Two-sided bounds on the ionization energies of 1,4-diazabicyclo[2.2.2]octane

1,4-Diazabicyclo[2.2.2]octane, C₆H₁₂N₂, has the SMILES C1CN2CCN1CC2, whose order numbers its heavy atoms. The conformer taken has these (x, y, z) in Å and their images under x → −x and y → −y: C1 (1.20, −0.78, 0.69), N3 (0, 1.29, 0), C7 (0, −0.78, −1.38), H on C1 (1.20, −1.19, 1.71), H on C1 (2.08, −1.19, 0.18), H on C7 (−0.88, −1.19, −1.89). Ĥ is the Coulomb Hamiltonian of 10 electrons (52 more are frozen) in 9 orbitals: 4a₂² 8b₂² 5a₂² 9b₂² 11a₁² of Hartree–Fock (RHF) in 6-31G, and the span of their 4 most occupied MP2 natural virtuals. Its rounded integrals define a finite-basis problem, not the continuum one. Energies are in eV, with totals counted from E(RHF) = −342.885 Eh. The Fock levels are 4a₂ −12.69 (53% on H), 8b₂ −12.21, 5a₂ −12.21, 9b₂ −11.33, 11a₁ −8.41, 7b₁ 16.46, 12a₁ 16.53, 10b₂ 22.39 and 13a₁ 25.23. Percentages are uncertified weights of orbitals on atoms (all H together) and, below, of vectors in excitations i → a of the RHF determinant (only the largest are listed).

ψ is the lowest of 1374 ¹A₁ states (in C₂v). Bound the vertical ionization energies I₁ ≤ I₂ ≤ …, counted within each symmetry, to ²A₁, ²B₂ and ²A₂ states of C₆H₁₂N₂⁺ in the same orbitals, with trial spaces of up to n + 1 holes and n particles (1h, 2h1p, …) and sharp floors under higher levels. Bounds are rounded outwards. Widths are taken from the printed bounds; other table entries, intermediate steps and diagnostics use unrounded values.

As exceptions, the intervals for I + ε and comparisons between bounds come from the printed numbers. In the tables, the Ritz value θ₁ is an upper bound, and so is rounded up.

A converged Temple bound fixes ψ's energy at −0.6856. Counted from there, Ritz values θ_j are upper bounds on I_j. Let W be the Gram matrix of their residuals, with W₁₁ = σ₁². Let β_m be level m + 1, rounded down after an untimed diagonalization and proved by a Cholesky factorization, so that I_(m+1) ≥ β_m. If θ_m < β_m, the eigenvalues of the m×m matrix θ_j δ_jk − W_jk/√((β_m − θ_j)(β_m − θ_k)) are lower bounds on I₁ to I_m (Lehmann; Temple for m = 1).

²A₁ has 2212 states, beginning with 97% 11a₁ hole, 81% 11a₁² → 12a₁, 54% 4a₂ 9b₂ → 7b₁ and 29% 5a₂ 9b₂ → 7b₁, and β₁ = 22.78, β₂ = 29.51 and β₃ = 29.71. The bare 11a₁ hole has θ = 8.406 + 0.686, and 45% of its variance is from 2h1p terms; its largest part is 15% 9b₂ 11a₁ → 10b₂. At 2h1p, θ₁ = 8.364, θ₂ = 23.304, W₁₁ = 21.47, W₂₂ = 19.93 and |W₁₂| = 0.002459. Temple gives I₁ ≥ 8.364 − 21.47/(22.78 − 8.364) ≈ 6.87. For m = 2 the diagonal is 8.364 − 21.47/21.146 = 7.35 and 23.304 − 19.93/6.206 = 20.09, and the coupling 0.002459/√(21.146×6.206) = 0.000215, so I₁ ≥ 7.34 and I₂ ≥ 20.09.
space | size | ms | θ₁ | σ₁ | I₁ ≥ (m = 1) | I₁ ≥ (m = 2) | I₁ ≥ (m = 3) | I₂ without β₁
1h | 1 | 3 | 9.10 | 6.68 | 5.82 | – | – | –
2h1p | 31 | 8 | 8.37 | 4.63 | 6.87 | 7.34 | – | [20.09, 23.31]
3h2p | 199 | 8 | 7.972 | 1.31 | 7.855 | 7.891 | – | [21.70, 22.95]
4h3p | 733 | 38 | 7.9518 | 0.411 | 7.9403 | 7.9439 | 7.9440 | [22.750, 22.788]
5h4p | 1479 | 280 | 7.9502 | 0.120 | 7.9492 | 7.9495 | 7.9495 | [22.7807, 22.7843]
6h5p | 2013 | 840 | 7.9501 | 0.0153 | 7.9500 | 7.9500 | 7.9500 | [22.7839, 22.7840]
At 4h3p, m = 3 is 1.5 times as tight as Temple.

²B₂ has 2212 states, beginning with 95% 9b₂ hole, 98% 8b₂ hole, 99% 9b₂ 11a₁ → 12a₁ and 39% 5a₂ 11a₁ → 7b₁, and β₁ = 12.19, β₂ = 24.35 and β₃ = 27.61. The bare 9b₂ hole has θ = 11.332 + 0.686, and 56% of its variance is from 2h1p terms; its largest part is 19% 9b₂ 11a₁ → 13a₁. At 3h2p, Temple gives I₁ ≥ 10.612 − 1.425²/(12.19 − 10.612) ≈ 9.32.
space | size | ms | θ₁ | σ₁ | I₁ ≥ (m = 1) | I₁ ≥ (m = 2) | I₁ ≥ (m = 3) | I₂ without β₁
1h | 2 | 17 | 12.02 | 6.88 | −264 | 8.18 | – | [9.92, 12.90]
2h1p | 23 | 22 | 10.94 | 4.13 | −2.67 | 9.65 | 9.90 | [10.72, 12.80]
3h2p | 205 | 28 | 10.62 | 1.42 | 9.32 | 10.46 | 10.49 | [12.163, 12.202]
4h3p | 726 | 85 | 10.5873 | 0.363 | 10.5049 | 10.5776 | 10.5794 | [12.169, 12.200]
5h4p | 1486 | 360 | 10.5860 | 0.135 | 10.5745 | 10.5846 | 10.5848 | [12.1952, 12.1954]
6h5p | 2007 | 1500 | 10.5859 | 0.0120 | 10.5857 | 10.5858 | 10.5858 | [12.1952, 12.1954]
At 1h, m = 2 is 72 times as tight as Temple.

²A₂ has 2208 states, beginning with 98% 5a₂ hole, 99% 4a₂ hole, 98% 9b₂ 11a₁ → 7b₁ and 62% 8b₂ 11a₁ → 7b₁, and β₁ = 12.66, β₂ = 24.29 and β₃ = 27.61. The bare 5a₂ hole has θ = 12.209 + 0.686, and 8.0% of its variance is from 2h1p terms; its largest part is 28% 5a₂ 9b₂ 11a₁ → 10b₂ 13a₁. At 3h2p, Temple gives I₁ ≥ 12.198 − 0.7615²/(12.66 − 12.198) ≈ 10.94.
space | size | ms | θ₁ | σ₁ | I₁ ≥ (m = 1) | I₁ ≥ (m = 2) | I₁ ≥ (m = 3) | I₂ without β₁
1h | 2 | 7 | 12.90 | 5.83 | – | 9.91 | – | [10.04, 13.38]
2h1p | 22 | 9 | 12.79 | 5.54 | – | 10.06 | 10.71 | [10.83, 13.36]
3h2p | 206 | 10 | 12.199 | 0.762 | 10.941 | 12.150 | 12.160 | [12.624, 12.677]
4h3p | 722 | 44 | 12.197 | 0.682 | 11.192 | 12.158 | 12.166 | [12.628, 12.676]
5h4p | 1486 | 290 | 12.1924 | 0.0420 | 12.1885 | 12.1922 | 12.1922 | [12.6680, 12.6684]
At 4h3p, m = 3 is 32 times as tight as Temple.

The best bounds, including those from β, compare with Koopmans' theorem (ε is the Fock level, as rounded) as follows, for the distinct tabulated levels enclosed to within 2 eV:
state | largest part | I | width/I | Koopmans' −ε | I + ε
1 ²A₁ | 97% 11a₁ hole | [7.9500, 7.9501] | 0.0013% | 8.41 | [−0.4600, −0.4599]
1 ²B₂ | 95% 9b₂ hole | [10.5858, 10.5859] | 0.00094% | 11.33 | [−0.7442, −0.7441]
1 ²A₂ | 98% 5a₂ hole | [12.1922, 12.1924] | 0.0016% | 12.21 | [−0.0178, −0.0176]
2 ²B₂ | 98% 8b₂ hole | [12.1952, 12.1954] | 0.0016% | 12.21 | [−0.0148, −0.0146]
2 ²A₂ | 99% 4a₂ hole | [12.6680, 12.6684] | 0.0032% | 12.69 | [−0.0220, −0.0216]
2 ²A₁ | 81% 11a₁² → 12a₁ | [22.7839, 22.7840] | 0.00044% | – | –